Choosing operators to bound an ionization energy: 5 electrons in 4 orbitals of CAs at 1.47 Å

CAs, with its nuclei 1.47 Å apart along z. We keep 5 electrons in 4 atom-centred combinations of ROHF/def2-TZVP orbitals of the doublet, and freeze the other 34. They are 1 = sp(As), 2 = p(C), 3 = p(As), 4 = sp(C).

Let a_p and b_p remove an up and a down electron from orbital p, and E_pq = a_p†a_q + b_p†b_q. Then H = Σ h_pq E_pq + ½ Σ (pq|rs) (E_pq E_rs − δ_qr E_ps) is defined by these rounded integrals, with h_pq = h_qp and (pq|rs) = (qp|rs) = (rs|pq). Any others are set to zero. That can drop small repulsion integrals, apart from their mean field, which we add to h. With that and the rounding, this H is only a model of the active space. Energies are in millihartree.
h11 = −1883, h22 = −1752, h33 = −1583, h44 = −1798, h14 = 91, h23 = −133
(11|11) = 487, (11|22) = 245, (11|33) = 389, (11|44) = 229, (22|22) = 621, (22|33) = 295, (22|44) = 544, (33|33) = 402, (33|44) = 266, (44|44) = 632
(12|12) = 2, (13|13) = 72, (14|14) = 3, (23|23) = 7, (24|24) = 46, (34|34) = 7
(11|23) = −6, (22|14) = −4, (22|23) = −5, (33|14) = −11, (33|23) = 5, (44|23) = −12
(12|13) = −8, (12|24) = −2, (13|34) = −11, (14|23) = −2, (24|34) = −7

Let E₁ be the lowest energy of this finite-basis H for 5 electrons with total spin 1/2 (sector 1), and E₂ that for 4 electrons with total spin 0 (sector 2), in the same orbitals. To bound E₂ − E₁ we need both energies from both sides. ⟨H⟩ is linear in the moments γ_pq = ⟨E_pq⟩ and Γ(pq|rs) = ⟨E_pq E_rs⟩ − δ_qr γ_ps, the spin-free one- and two-electron reduced density matrices (RDMs). As H is real, we can take the state to be real, with γ_pq = γ_qp and Γ(pq|rs) = Γ(rs|pq) = Γ(qp|sr). Minimizing ⟨H⟩ over all values of the moments that meet a chosen set of necessary conditions is a semidefinite program, and gives a lower bound (the variational 2-RDM method, or bootstrap).

Our operators are the excitations E_pq, the triplet excitations M_pq = √6 b_p†a_q, the singlet pairs S_pq = b_q a_p + b_p a_q, the triplet pairs T_pq = √6 a_q a_p, the hole pairs S† and T†, and c_p = √2 a_p and c†. The square roots only clear fractions. Averaging a state over all directions of its spin leaves γ and Γ unchanged, so we always do so, for trial states too. Then γ and Γ determine the averages of our operators' products. Normal ordering gives
⟨E_pq†E_rs⟩ = δ_pr γ_qs + Γ(qp|rs)
⟨M_pq†M_rs⟩ = 3δ_pr γ_qs − Γ(qp|rs) − 2Γ(qs|rp)
⟨S_pq†S_rs⟩ = Γ(pr|qs) + Γ(ps|qr)
For holes, add 2δ_pq w_rs + 2δ_rs w_pq − δ_ps w_rq − δ_rq w_ps to each Γ(pq|rs), where w = δ − γ.

The N-representability conditions that we impose are:
- Sum rules, two for the number of electrons and one for the total spin: in sector 1, Σ γ_pp = 5, Σ_r Γ(pq|rr) = 4γ_pq and Σ Γ(pq|qp) = −4, and in sector 2, Σ γ_pp = 4, Σ_r Γ(pq|rr) = 3γ_pq and Σ_r Γ(pr|rq) = 0.
- Box bounds: 0 ≤ γ_pp ≤ 2, 0 ≤ Γ(pp|qq) ≤ 4, and any other γ is within ±1 and Γ within ±2.
- ⟨A†A⟩ ≥ 0 for each single operator A above.
- The square O†O has ⟨O†O⟩ ≥ 0 for every real combination O of the operators in a chosen basis, so that their moment matrix ⟨A†B⟩ is positive semidefinite. It has a block for each type of operator, and the constant 1 counts as type E. Complete blocks give the P (S, T), Q (S†, T†) and G (E, M) conditions.

This H is small enough to diagonalize, so we do that first. To make a trial state for each sector, we take the main kets of its exact lowest state, and optimize and round their amplitudes. Each trial state, which we don't normalize, gives an upper bound. In its kets, pq creates the singlet pair a_p†b_q† + a_q†b_p†, pp creates a_p†b_p†, and a lone p creates a_p†.
ψ₁ = 50|11 23 4⟩ + 35|11 22 4⟩ + 30|11 33 4⟩ + 10|33 44 1⟩ + 9|23 44 1⟩ + 7|11 24 3⟩ + 5|22 44 1⟩ − 3|22 33 4⟩
Its energy is U₁ ≈ −5901.269, and its correlation energy, counted from the determinant of its most occupied natural orbitals, is 26. The orbitals hold 1.96, 1.04, 0.96 and 1.04 electrons.

ψ₂ = 50|11 22⟩ + 36|11 23⟩ − 25|14 23⟩ − 17|14 22⟩ − 16|14 33⟩ + 14|11 33⟩ − 14|11 44⟩ + 6|33 44⟩ − 5|13 24⟩ − 5|22 33⟩ + 5|23 44⟩ + 2|22 44⟩
Its energy is U₂ ≈ −5462.223. The orbitals hold 1.61, 1.25, 0.71 and 0.43 electrons. We also solve each sector with complete blocks beforehand, and use those bounds and the exact energies to decide when to stop.

Each sector's gap is its U minus its lower bound, a gain is a rise of that bound, and the window on E₂ − E₁ is the sum of the two gaps. We use one basis for both sectors. We start with these operators in the basis:
Complete blocks: S, T
The bounds are then −6120.2 and −5664.6.

At each step we look for single operators or groups of up to three that would rule out either sector's minimizer, and shortlist them by cheap estimates that use the trial states. We try each candidate by solving both sectors again, and keep the one that narrows the window most per operator. Those that we show or work through are picked afterwards: the winner, the best for each sector alone, and a sample that favours the better ones. We give each with the lowest eigenvalue that its block would have at each sector's minimizer. It can gain only where that is negative. Choices are made before rounding, and ties or very near ties are broken arbitrarily. Gains, losses and computed bounds follow from the rounded gaps, so a very small gain or loss shows as zero. Moments, matrix entries, weights and other diagnostics are each rounded from unrounded values, so they can disagree in the last digits, or show as zero when small. Numbers are computed in floating point unless they are called proved. Proved bounds are rounded outwards, and their differences come from the printed numbers. By the minimizer we mean the optimal moments, taken near their analytic centre if they aren't unique.

The dual solution is a certificate: it writes ⟨H⟩ as the bound plus nonnegative terms, such as weighted squares. A term's slack is its value in ψ, so the slacks add up to the gap and show where the bound, or ψ, falls short. In a tight certificate, an operator's square can therefore have a large weight only if the operator nearly annihilates ψ. A certificate's split into squares isn't unique, so squares that we quote in different places can come from different splits.

Step 1. The gaps are 218.9 and 202.4. We try 18 candidates, and show 6.
Sector 1. Slack in each block or other part of the certificate, leaving out any that rounds to zero: box bounds 19, single operators 21, S 97, T 82.
Sector 1. Terms with most slack, taking at most one from each block: the square of T24 − 0.62 T12 − 0.42 T13 + 0.31 T34 with weight 13 has 65; the square of S33 + 0.41 S11 + 0.23 S14 − 0.22 S23 + … with weight 54 has 50; 24(1 + γ14) has 19.
Sector 1. The off-diagonal moments that lower the minimizer's energy most, relative to ψ₁, are γ14 = −1 (−0.19 in ψ₁; coefficient 182 in ⟨H⟩, counting every term with this moment), Γ(13|13) = −0.67 (−0.03 in ψ₁; coefficient 72 in ⟨H⟩), Γ(13|34) = 1.19 (0.12 in ψ₁; coefficient −22 in ⟨H⟩) and Γ(24|24) = −0.34 (0.00 in ψ₁; coefficient 46 in ⟨H⟩).
Sector 2. Terms with most slack: the square of T13 − 0.49 T34 + 0.31 T24 − 0.17 T12 with weight 62 has 48; the square of S33 + 0.93 S22 + 0.73 S11 − 0.52 S23 + … with weight 21 has 46; the square of S44† with weight 8.5 has 21.
The minimizer in sector 2 has Γ(13|42) = 0.77 (−0.06 in ψ₂; coefficient 0 in ⟨H⟩), Γ(33|44) = 1.58 (0.38 in ψ₂), Γ(12|43) = 0.77 (−0.13 in ψ₂; coefficient 0 in ⟨H⟩), γ11 = 1.17, γ33 = 0.93, Γ(11|22) = 1.59, Γ(12|21) = −0.71 and Γ(34|43) = −0.58. For O = M43 + 0.8 M21,
⟨O†O⟩ = [3γ33 − 2Γ(33|44) − Γ(34|43)] + 0.64[3γ11 − 2Γ(11|22) − Γ(12|21)] − 1.6[Γ(12|43) + 2Γ(13|42)] = 0.21 + 0.67 − 3.70 = −2.82, against 2.9 in ψ₂.
add | eigenvalue in sector 1 | in sector 2 | gain in sector 1 | in sector 2
E11, E22, E44 | −0.0050 | −0.61 | 0.1 | 58.8
M21, M31, M43 | −1.8 | −2.3 | 8.1 | 12.3
M21, M43 | −0.039 | −1.7 | 0.0 | 9.3
S11†, S23†, S33† | −2.7 | −0.84 | 45.9 | 15.9
S14†, S33† | −0.69 | 0.17 | 17.8 | 0.0
T13†, T24† | −1.4 | 0 | 57.4 | 0.0
We keep T13† and T24†. The new certificate in sector 1 has T24† in the square of T13† − 0.13 T24†, with weight 147.

Step 2. The gaps are 161.5 and 202.4. We try 14 candidates, and show 7.
Sector 2. Off the diagonal, the energy is lowered most by Γ(13|13) = −0.27 (−0.08 in ψ₂; coefficient 72 in ⟨H⟩) and Γ(13|43) = 0.44 (−0.03 in ψ₂; coefficient −22 in ⟨H⟩).
The minimizer in sector 1 has Γ(13|13) = −0.70 (−0.03 in ψ₁; coefficient 72 in ⟨H⟩), γ11 = 1.86, γ33 = 1.14, Γ(11|11) = 1.72 and Γ(33|33) = 0.28. For O = S11† + S33†,
⟨O†O⟩ = [4 − 4γ11 + 2Γ(11|11)] + [4 − 4γ33 + 2Γ(33|33)] + 4Γ(13|13) = 0.00 + 0.00 − 2.80 = −2.80, against 0.62 in ψ₁.
add | eigenvalue 1 | eigenvalue 2 | gain 1 | gain 2
E11, E22, E44 | 0.0046 | −0.61 | 0.0 | 58.8
E11, E33, E44 | −0.095 | −0.68 | 2.1 | 24.3
M11, M41 | −1.9 | −0.50 | 30.4 | 5.1
M13, M21, M43 | −3.5 | −2.3 | 9.0 | 12.7
S11†, S23†, S33† | −2.6 | −0.84 | 43.4 | 15.9
S11†, S33† | −1.4 | −0.29 | 24.8 | 15.2
T12† | −1.3 | 0 | 15.4 | 0.0
We keep S11† and S33†. The new certificate in sector 1 has S33† in the square of S11† + 0.75 S33†, with weight 20, and its cross terms with S33† supply 60 of the coefficient 72 of Γ(13|13) in ⟨H⟩.

Step 3. The gaps are 136.7 and 187.2. We try 14 candidates, and show 8.
Sector 2. Slack by part: single operators 31, S 74, S† 5, T 64, T† 13.
The minimizer in sector 1 has Γ(12|13) = 0.84 (0.04 in ψ₁; coefficient −16 in ⟨H⟩). For A = S11† and B = S23†,
⟨A†A⟩ = 4 − 4γ11 + 2Γ(11|11) = 0
⟨A†B⟩ = 2Γ(12|13) = 1.68, ⟨B†B⟩ = 2 − γ22 − γ33 + Γ(22|33) + Γ(23|32) = 1.90
So O = A − 0.6B has ⟨O†O⟩ = −1.3, against 0.38 in ψ₁.
add | eigenvalue 1 | eigenvalue 2 | gain 1 | gain 2
E11, E22, E44 | −0.016 | −0.66 | 0.6 | 52.5
M11, M41 | −1.8 | −0.36 | 18.1 | 1.8
M12, M24, M34 | −0.56 | −1.4 | 0.9 | 1.9
S22† | −0.28 | −0.0036 | 1.8 | 0.1
S23† | −1.4 | −0.073 | 18.6 | 0.7
S44† | −1.1 | −0.14 | 6.3 | 2.2
T12† | −0.95 | 0 | 11.0 | 0.0
T12†, T34† | −1.7 | 0 | 30.3 | 0.0
We keep S23†, which puts a singlet pair into p(C) and p(As). The operator S23† + S33† puts an electron into the bonding combination of p(C) and p(As), φ2 + φ3 (where φ_p is orbital p), which already holds 1.93 electrons. So its square averages to only 0.087 in ψ₁, against 1.3 for S23† alone. The new certificate in sector 1 has S23† in the square of S33† + 0.51 S23† − 0.14 S11†, with weight 26, and its cross terms with S23† supply −53 of the coefficient −266 of γ23 in ⟨H⟩.

Step 4. The gaps are 118.1 and 186.5. We try 13 candidates, and show 7.
The minimizer in sector 2 has Γ(11|11) = 0.35 (1.25 in ψ₂), Γ(11|44) = 1.20 (0.45 in ψ₂), γ11 = 1.17 (1.61 in ψ₂), γ22 = 0.91, γ44 = 1.01, Γ(11|22) = 1.67, Γ(22|22) = 0.17, Γ(22|44) = 0.21 and Γ(44|44) = 0.03. For O = E11 − 0.9 E22 − 0.6 E44,
⟨O†O⟩ = [γ11 + Γ(11|11)] + 0.81[γ22 + Γ(22|22)] + 0.36[γ44 + Γ(44|44)] − 1.8Γ(11|22) − 1.2Γ(11|44) + 1.08Γ(22|44) = 1.52 + 0.87 + 0.37 − 3.01 − 1.44 + 0.23 = −1.46, against 0.71 in ψ₂.
add | eigenvalue 1 | eigenvalue 2 | gain 1 | gain 2
E11, E22, E44 | 0.035 | −0.67 | 0.0 | 64.1
E11, E33, E44 | 0.057 | −0.77 | 0.0 | 33.9
M11, M41 | −1.9 | −0.34 | 19.8 | 1.4
M12, M34, M42 | −0.90 | −0.84 | 8.3 | 1.8
S14† | −0.39 | −0.15 | 9.4 | 1.0
T12† | −0.75 | 0 | 12.0 | 0.0
T12†, T34† | −1.7 | 0 | 41.7 | 0.0
We keep E11, E22 and E44. To see why E22 and E11 go together, note that E22|11 22⟩ = E11|11 22⟩. So this ket of ψ₂ is annihilated by E22 − E11. Its square averages to 0.62 in ψ₂, against 2.0 for E22 alone. The new certificate in sector 2 has E11 in the square of E11 − 0.91 E44 − 0.82 E22, with weight 65.

Step 5. The gaps are 118.1 and 122.4. We try 18 candidates, and show 9.
Sector 2. Terms with most slack: the square of E11 − 0.91 E44 − 0.82 E22 with weight 65 has 58; the square of T13 − 0.82 T34 − 0.39 T24 + 0.2 T12 with weight 24 has 20.
Sector 2. Off the diagonal, the energy is lowered most by Γ(13|13) = −0.19 (−0.08 in ψ₂; coefficient 72 in ⟨H⟩), Γ(23|44) = 0.69 (0.36 in ψ₂; coefficient −24 in ⟨H⟩) and Γ(13|34) = 0.56 (0.23 in ψ₂; coefficient −22 in ⟨H⟩).
The minimizer in sector 1 has Γ(11|14) = −1.02 (−0.19 in ψ₁; coefficient 0 in ⟨H⟩), γ14 = −0.83 (−0.19 in ψ₁; coefficient 182 in ⟨H⟩), γ11 = 1.84, γ44 = 1.16, Γ(11|11) = 1.70 and Γ(14|41) = −0.84. For O = E14 + 0.5 E11,
⟨O†O⟩ = [γ44 + Γ(14|41)] + 0.25[γ11 + Γ(11|11)] + [γ14 + Γ(11|14)] = 0.32 + 0.89 − 1.85 = −0.64, against 0.63 in ψ₁.
add | eigenvalue 1 | eigenvalue 2 | gain 1 | gain 2
1 | −0.0036 | −0.11 | 0.2 | 22.3
E14 | −0.72 | −0.30 | 22.2 | 12.2
E14, E33 | −0.79 | −0.65 | 26.7 | 34.5
E23 | 0.0014 | −0.23 | 0.0 | 29.5
E41 | −0.35 | −0.089 | 11.7 | 6.2
S14†, S44† | −1.8 | −0.88 | 37.6 | 14.8
S22† | −0.32 | −0.017 | 2.1 | 0.1
T12† | −0.75 | 0 | 12.0 | 0.0
T34† | −0.49 | 0 | 9.3 | 0.0
We keep E14, which moves an electron from sp(C) to sp(As). Since E14 puts an electron into the nearly full sp(As), it nearly annihilates ψ₁, and its square averages to only 0.043 there. The new certificate in sector 1 has E14 in the square of E14 + 0.54 E11 − 0.42 E44 + 0.1 E22, with weight 28, and its cross terms with E14 supply 31 of the coefficient 182 of γ14 in ⟨H⟩.

Step 6. The gaps are 95.9 and 110.2. We try 17 candidates, and show 7.
Sector 1. Terms with most slack: the square of S33 + 0.74 S22 − 0.45 S23 − 0.44 S14 + … with weight 22 has 22; the square of T24 + 0.86 T13 − 0.81 T34 − 0.43 T12 with weight 19 has 16.
Sector 2. Slack by part: single operators 7, E 47, S 35, T 19, T† 2.
The minimizer in sector 2 has Γ(11|44) = 1.25 (0.45 in ψ₂). For A = E44, B = E11, C = E22 and D = E41,
⟨A†A⟩ = γ44 + Γ(44|44) = 1.07
⟨A†B⟩ = Γ(11|44) = 1.25, ⟨B†B⟩ = γ11 + Γ(11|11) = 2.35
⟨A†C⟩ = Γ(22|44) = 0.41, ⟨B†C⟩ = Γ(11|22) = 1.45, ⟨C†C⟩ = γ22 + Γ(22|22) = 1.23
⟨A†D⟩ = γ14 + Γ(14|44) = −1.01, ⟨B†D⟩ = Γ(11|14) = −0.34, ⟨C†D⟩ = Γ(14|22) = −0.75, ⟨D†D⟩ = γ11 + Γ(14|41) = 1.60
So O = A − 0.8B + 0.8C + 0.7D has ⟨O†O⟩ = −0.93, against 0.40 in ψ₂.
add | eigenvalue 1 | eigenvalue 2 | gain 1 | gain 2
E23 | −0.18 | −0.22 | 4.7 | 30.4
E24, E43 | −0.40 | 0 | 7.6 | 0.0
E32 | −0.48 | −0.16 | 6.3 | 1.8
E41 | −0.50 | −0.33 | 19.0 | 41.5
S14† | −1.3 | −1.0 | 14.8 | 14.7
S14†, S22†, S44† | −2.2 | −1.7 | 21.3 | 19.0
T12† | −0.46 | 0 | 7.0 | 0.0
We keep E41, which moves an electron from sp(As) to sp(C).

Step 7. The gaps are 76.9 and 68.7. We try 16 candidates, and show 6.
The minimizer in sector 1 has Γ(13|43) = 0.34 (0.00 in ψ₁; coefficient −22 in ⟨H⟩) and Γ(12|43) = 0.59 (0.00 in ψ₁; coefficient 0 in ⟨H⟩). For A = S14†, B = S33† and C = S23†,
⟨A†A⟩ = 2 − γ11 − γ44 + Γ(11|44) + Γ(14|41) = 0.15
⟨A†B⟩ = 2Γ(13|43) = 0.68, ⟨B†B⟩ = 4 − 4γ33 + 2Γ(33|33) = 0.54
⟨A†C⟩ = Γ(12|43) + Γ(13|42) = 1.19, ⟨B†C⟩ = −2γ23 + 2Γ(23|33) = −0.95, ⟨C†C⟩ = 2 − γ22 − γ33 + Γ(22|33) + Γ(23|32) = 1.68
So O = A − 0.8B − 0.7C has ⟨O†O⟩ = −2.5, against 0.02 in ψ₁.
add | eigenvalue 1 | eigenvalue 2 | gain 1 | gain 2
1 | −0.038 | −0.14 | 3.1 | 15.9
E13, E34, E42 | −1.3 | −0.083 | 17.0 | 0.3
E23 | −0.17 | −0.18 | 3.0 | 15.0
E33 | −0.13 | −0.55 | 3.1 | 15.9
M14, M22, M32 | −2.4 | 0.38 | 9.4 | 0.0
S14† | −1.2 | −0.61 | 13.2 | 6.9
We keep S14†, which puts a singlet pair into sp(As) and sp(C). Since S14† puts an electron into the nearly full sp(As), it nearly annihilates ψ₁, and its square averages to only 0.0013 there. The new certificate in sector 1 has S14† in the square of S11† + 0.28 S14† − 0.26 S23† − 0.19 S33†, with weight 41, and its cross terms with S14† supply −8.8 of the coefficient −22 of Γ(13|43) in ⟨H⟩.

Step 8. The gaps are 63.7 and 61.8. We try 16 candidates, and show 7.
Sector 2. Terms with most slack: the square of S33 + 0.39 S44 + 0.35 S11 − 0.31 S22 + … with weight 44 has 12; the square of E11 − 0.95 E44 − 0.8 E22 + 0.52 E14 + … with weight 78 has 12.
The minimizer in sector 2 has γ44 = 0.97 (0.43 in ψ₂), γ11 = 1.43, γ14 = −0.63, Γ(11|44) = 1.14, Γ(14|41) = −0.04, Γ(14|44) = −0.06 and Γ(44|44) = 0.11. For O = S44† − 0.9 S14†,
⟨O†O⟩ = [4 − 4γ44 + 2Γ(44|44)] + 0.81[2 − γ11 − γ44 + Γ(11|44) + Γ(14|41)] − 1.8[2Γ(14|44) − 2γ14] = 0.34 + 0.57 − 2.05 = −1.14, against 0.79 in ψ₂.
add | eigenvalue 1 | eigenvalue 2 | gain 1 | gain 2
E23 | −0.093 | −0.22 | 1.6 | 14.1
E33 | −0.037 | −0.62 | 1.2 | 14.2
M13, M43 | 0.41 | −0.41 | 0.0 | 0.8
M24, M34, M43 | 0.27 | −0.53 | 0.0 | 2.6
S24†, S34† | −0.44 | 0 | 7.6 | 0.0
S44† | −0.60 | −0.91 | 5.1 | 6.9
T12†, T34† | −1.4 | 0 | 14.3 | 0.0
We keep E23, which moves an electron from p(As) to p(C). The operator E23 − 0.7 E22 takes an electron from the antibonding combination of p(As) and p(C), φ3 − 0.7φ2, which holds only 0.07 electrons. So its square averages to only 0.15 in ψ₂, against 1.2 for E23 alone. The new certificate in sector 2 has E23 in the square of E22 + 0.96 E44 − 0.92 E11 − 0.32 E23 + …, with weight 82, and its cross terms with E23 supply −53 of the coefficient −266 of γ23 in ⟨H⟩.

Step 9. The gaps are 62.1 and 47.7. We try 15 candidates, and show 6.
The minimizer in sector 2 has γ44 = 0.94 (0.43 in ψ₂), γ11 = 1.55, γ14 = −0.57, Γ(11|44) = 1.24, Γ(14|41) = −0.23, Γ(14|44) = −0.10 and Γ(44|44) = 0.10. For O = S14† − S44†,
⟨O†O⟩ = [2 − γ11 − γ44 + Γ(11|44) + Γ(14|41)] + [4 − 4γ44 + 2Γ(44|44)] − 2[2Γ(14|44) − 2γ14] = 0.52 + 0.44 − 1.88 = −0.92, against 0.68 in ψ₂.
add | eigenvalue 1 | eigenvalue 2 | gain 1 | gain 2
E33 | −0.083 | −0.54 | 2.5 | 8.7
M13, M31, M43 | 0.47 | −0.52 | 0.0 | 1.0
S22† | −0.38 | −0.37 | 2.3 | 1.3
S24†, S34† | −0.50 | 0 | 11.4 | 0.0
S44† | −0.65 | −0.75 | 5.8 | 6.9
T34† | −0.049 | 0 | 0.4 | 0.0
We keep S44†, which puts a singlet pair into sp(C). The operator S44† − 2.2 S14† puts an electron into the bonding combination of sp(C) and sp(As), φ4 − 2.2φ1, which already holds 1.93 electrons. So its square averages to only 0.48 in ψ₂, against 2.4 for S44† alone. The new certificate in sector 2 has S44† in the square of S14† − 0.85 S33† − 0.76 S44† − 0.75 S11† + …, with weight 5.0.

Step 10. The gaps are 56.3 and 40.8. We try 14 candidates, and show 12.
Sector 2. Terms with most slack: the square of E44 + 0.99 E22 − 0.96 E11 − 0.48 E14 + … with weight 79 has 11; the square of S33 − 0.55 S23 + 0.2 S11 + 0.17 S22 + … with weight 62 has 8.
Sector 2. Off the diagonal, the energy is lowered most by Γ(13|13) = −0.21 (−0.08 in ψ₂; coefficient 72 in ⟨H⟩), Γ(13|34) = 0.51 (0.23 in ψ₂; coefficient −22 in ⟨H⟩) and Γ(14|22) = −0.40 (−0.82 in ψ₂; coefficient −8 in ⟨H⟩).
The minimizer in sector 1 has Γ(22|33) = 0.993 (0.67 in ψ₁), Γ(22|22) = 0.173 (0.37 in ψ₁), γ22 = 1.087, γ23 = 0.883, γ33 = 0.969, Γ(22|23) = 0.359, Γ(23|32) = 0.83, Γ(23|33) = 0.406 and Γ(33|33) = 0.20. For O = E22 − 0.6 E33 − 0.5 E23,
⟨O†O⟩ = [γ22 + Γ(22|22)] + 0.36[γ33 + Γ(33|33)] + 0.25[γ33 + Γ(23|32)] − 1.2Γ(22|33) − [γ23 + Γ(22|23)] + 0.6Γ(23|33) = 1.260 + 0.421 + 0.450 − 1.192 − 1.242 + 0.244 = −0.059, against 0.30 in ψ₁.
add | eigenvalue 1 | eigenvalue 2 | gain 1 | gain 2
1 | −0.037 | −0.064 | 2.9 | 7.0
E13, E31, E43 | −0.41 | −0.18 | 3.1 | 2.9
E13, E43 | −0.40 | −0.13 | 2.9 | 2.0
E24, E34 | −0.40 | 0 | 8.9 | 0.0
E32 | −0.17 | −0.010 | 3.1 | 0.2
E33 | −0.14 | −0.23 | 2.9 | 7.0
M14, M22, M32 | −1.7 | −0.16 | 4.2 | 0.0
M22, M23 | −0.64 | 0.22 | 10.6 | 0.0
M23, M33 | −0.44 | 0.49 | 8.6 | 0.0
S12†, S13†, S34† | −0.67 | −0.27 | 9.9 | 8.0
T12† | −0.13 | 0 | 1.0 | 0.0
T34† | −0.013 | 0 | 0.1 | 0.0
We keep the constant.

Step 11. The gaps are 53.4 and 33.8. We try 12 candidates, and show 6.
The minimizer in sector 1 has Γ(22|22) = 0.18 (0.37 in ψ₁), Γ(22|23) = 0.34 (0.49 in ψ₁; coefficient −10 in ⟨H⟩), Γ(11|11) = 1.75 (1.91 in ψ₁), γ11 = 1.86, γ22 = 1.03, Γ(11|22) = 1.96, Γ(11|23) = 1.79 and Γ(23|32) = 0.89. For O = E22 − 0.8 E11 + 0.5 E32,
⟨O†O⟩ = [γ22 + Γ(22|22)] + 0.64[γ11 + Γ(11|11)] + 0.25[γ22 + Γ(23|32)] − 1.6Γ(11|22) + Γ(22|23) − 0.8Γ(11|23) = 1.21 + 2.31 + 0.48 − 3.14 + 0.34 − 1.43 = −0.23, against 0.081 in ψ₁.
add | eigenvalue 1 | eigenvalue 2 | gain 1 | gain 2
E32 | −0.13 | −0.027 | 15.7 | 5.3
M14, M23, M33 | −0.76 | −0.37 | 10.5 | 2.8
M32, M33 | −0.34 | 0.046 | 6.8 | 0.0
S22† | −0.54 | −0.31 | 5.9 | 2.2
T12† | −0.000088 | 0 | 0.0 | 0.0
T34† | −0.058 | 0 | 0.6 | 0.0
We keep E32, which moves an electron from p(C) to p(As).

Step 12. The gaps are 37.7 and 28.45. We try 11 candidates, and show 7.
Sector 2. Slack by part: single operators 7.7, E 4.7, S 10.0, S† 4.3, T 1.8.
Sector 2. Off the diagonal, the energy is lowered most by Γ(13|13) = −0.20 (−0.08 in ψ₂; coefficient 72 in ⟨H⟩), Γ(14|33) = −0.37 (−0.57 in ψ₂; coefficient −22 in ⟨H⟩) and Γ(13|34) = 0.40 (0.23 in ψ₂; coefficient −22 in ⟨H⟩).
The minimizer in sector 1 has Γ(24|42) = −0.93 (−0.67 in ψ₁; coefficient 46 in ⟨H⟩), Γ(24|43) = −0.64 (−0.48 in ψ₁; coefficient −14 in ⟨H⟩), γ44 = 1.11 and Γ(34|43) = −0.47. For O = E24 + 0.7 E34,
⟨O†O⟩ = [γ44 + Γ(24|42)] + 0.49[γ44 + Γ(34|43)] + 1.4Γ(24|43) = 0.18 + 0.31 − 0.90 = −0.41, against 0.047 in ψ₁.
add | eigenvalue 1 | eigenvalue 2 | gain 1 | gain 2
E13, E31, E43 | −0.52 | −0.19 | 5.0 | 10.25
E13, E43 | −0.52 | −0.14 | 4.6 | 8.06
E24, E34 | −0.28 | 0 | 6.1 | 0.00
M14, M44 | −0.072 | −0.22 | 1.5 | 1.62
S12†, S13†, S34† | −0.61 | −0.30 | 7.1 | 15.71
S22† | −0.65 | −0.29 | 4.5 | 2.78
T12†, T34† | −1.0 | 0 | 11.6 | 0.00
We keep S12†, S13† and S34†. The operator S34† − 2.2 S13† puts an electron into the bonding combination of sp(C) and sp(As), φ4 − 2.2φ1, which already holds 1.93 electrons. So its square averages to only 0.16 in ψ₂, against 1.1 for S34† alone. The new certificate in sector 2 has S34† in the square of S13† − 0.33 S34† − 0.04 S12†, with weight 99, and its cross terms with S34† supply 66 of the coefficient 182 of γ14 in ⟨H⟩.

With 18 operators added, the gaps are 30.6 and 12.74. We stop here to keep the program small. Complete blocks would leave 2.434 and 6.81. This is what each of the earlier choices is now worth:
operators | loss in sector 1 if removed | in sector 2
T13†, T24† | 0.9 | 0.00
S11†, S33† | 39.3 | 28.9
S23† | 5.6 | 3.71
E11, E22, E44 | 36.2 | 151.8
E14 | 2.6 | 13.57
E41 | 10.5 | 0.43
S14† | 3.5 | 14.36
E23 | 7.6 | 14.20
S44† | 2.5 | 3.10
1 | 13.5 | 19.6
E32 | 14.9 | 7.21

The sum-of-squares certificate for the conditions that we chose, rounded to rational numbers and verified in exact arithmetic, proves E₁ ≥ −5931.9. These are some of its main squares:
weight | operator | slack
190 | E44 + 0.82 E22 + 0.27 E32 − 1.97 + … | 5.7
56 | E22 + 0.66 E11 + 0.38 E14 − 2.32 + … | 1.9
22 | T34 − 0.85 T24 − 0.19 T13 + 0.05 T12 | 4.3
22 | S22 − 0.76 S23 + 0.53 S44 + 0.39 S33 + … | 3.3

The sum-of-squares certificate for the conditions that we chose, rounded to rational numbers and verified in exact arithmetic, proves E₂ ≥ −5474.97. These are some of its main squares:
weight | operator | slack
186 | E22 + 0.95 E44 − 0.4 E23 − 1.85 + … | 2.7
49 | S13 − 0.64 S12 − 0.2 S24 + 0.13 S34 | 1.1
43 | S33 − 0.7 S23 + 0.21 S22 + 0.12 S11 + … | 1.1
18 | T24 − 0.89 T12 + 0.56 T13 + 0.18 T34 | 0.5

With the trial states, we have proved −5931.9 ≤ E₁ ≤ −5901.2 and −5475.0 ≤ E₂ ≤ −5462.2, and so 426.2 ≤ E₂ − E₁ ≤ 469.7. In particular, sector 1 is the lower. This holds for this rounded H, and is not a bound for the real molecule. Our earlier diagonalization gave E₂ − E₁ ≈ 439.1.